One electron on the bare nuclei of CH₆Si (SMILES C[SiH3])

The 8 nuclei of CH₆Si are fixed by this idealized Z-matrix, in bohr and degrees:
C1
Si2 C1 3.5
H3 C1 2.05 Si2 111
H4 C1 2.05 Si2 111 H3 −120
H5 C1 2.05 Si2 111 H3 120
H6 Si2 2.8 C1 110 H3 −60
H7 Si2 2.8 C1 110 H3 60
H8 Si2 2.8 C1 110 H3 180
One nonrelativistic electron in ℝ³ has H = −½Δ − Σ Zᵢ/rᵢ in atomic units. We enclose the deepest levels of this ion, CH₆Si²⁵⁺.

Bounds are rounded outwards (lower ones down, upper ones up). Percentages come from the printed numbers.

Near a nucleus Z, the other 7 attract by Φ + U₁ + U₂ + …, where the multipole Uₗ has the angular mean square (Mₗrˡ)²/(2l+1), so M₁ is the field. Its 1s level should be near e = −Z²/2 − Φ. Distances are shown rounded, but all sums use them unrounded.
Si2: Φ = 6/3.5 + 3×1/4.65 + 3×1/2.8 ≈ 3.431, so e ≈ −101.431. The fields, 0.49 from C1, 0.13 from H6, 0.13 from H7, 0.13 from H8 and 3 more, combine to M₁ = 0.486; M₂ = 0.118 and M₃ = 0.071.

Cutting space into disjoint balls and their exterior, with Neumann conditions, lowers every level. For a nucleus alone in a ball of radius d, the slopes of hydrogen's regular s and p solutions at Zd give floors, in units of Z²: Si (d = 1) has its first two levels above −0.501×196 and −0.127×196; C (d = 0.8) has no level under −0.509×36; H (d = 0.6) has no level under −2.557. In Si2's ball the others attract by at most Σ Z/(distance − 1) ≈ 6/2.5 + 3×1/3.65 + 3×1/1.8, which rounds up to 4.9. The exterior's potential is harmonic, so it is lowest on some ball's surface. For each ball, here are that attraction, the floors under its first two levels, and the floor under the potential on its surface.
ball | others | first | second | surface
C1 | 8.3 | −26.7 | – | −15.8
Si2 | 4.9 | −103.1 | −29.8 | −18.9
H3 (the worst H) | 8.9 | −11.5 | – | −10.6
So at most one level lies under ρ = −29.8, set by Si2's second level, and the ground energy is at least −103.1, against −338 for the united atom. The balls tried give no ρ a full hartree above the 1s levels of C, so those aren't enclosed.

With that count, Temple's lower bound lies about σ²/(−29.8 − e) under the energy of a trial function with variance σ². A plain 1s has σ² ≈ M₁²/Z² + 9M₂²/2Z⁴ + 45M₃²/Z⁶. The factor 1 + Σ Uₗ(1/(lZ²) + r/((l+1)Z)), over l ≤ L, cancels those multipoles and gains about 9M₁²/4Z⁴ + 15M₂²/2Z⁶ + 525M₃²/8Z⁸.
Si2: σ² ≈ 0.486²/196 + 0.118²/8537 + 0.071²/167323 ≈ 0.0012, and with every remainder bounded it is at most 0.0013, costing 0.0013/71.6 = 1.8×10⁻⁵. Polarizing gains 1.4×10⁻⁵ + 1.4×10⁻⁸ + 2.2×10⁻¹⁰, and leaves σ² ≤ 1.8×10⁻⁶, 3.3×10⁻⁸, 1.6×10⁻⁹ for L = 1, 2, 3.

Temple's and Ritz's bounds take 80 ms of interval arithmetic. The table has the level's enclosure without polarization, its widths before rounding as L grows, and the best enclosure.
level | near | L=0 | widths at L=1, 2, 3 | best | width/Φ
1 | Si2 | [−101.431302, −101.431285] | 2×10⁻⁸, 5×10⁻¹⁰, 3×10⁻¹¹ | [−101.431298858, −101.431298857] | 3×10⁻⁸%

To more digits Si2's e is in [−101.4312851, −101.4312850], so level 1 lies between 1.37×10⁻⁵ and 1.39×10⁻⁵ below it. The balls' −103.1 was 1.6% too low.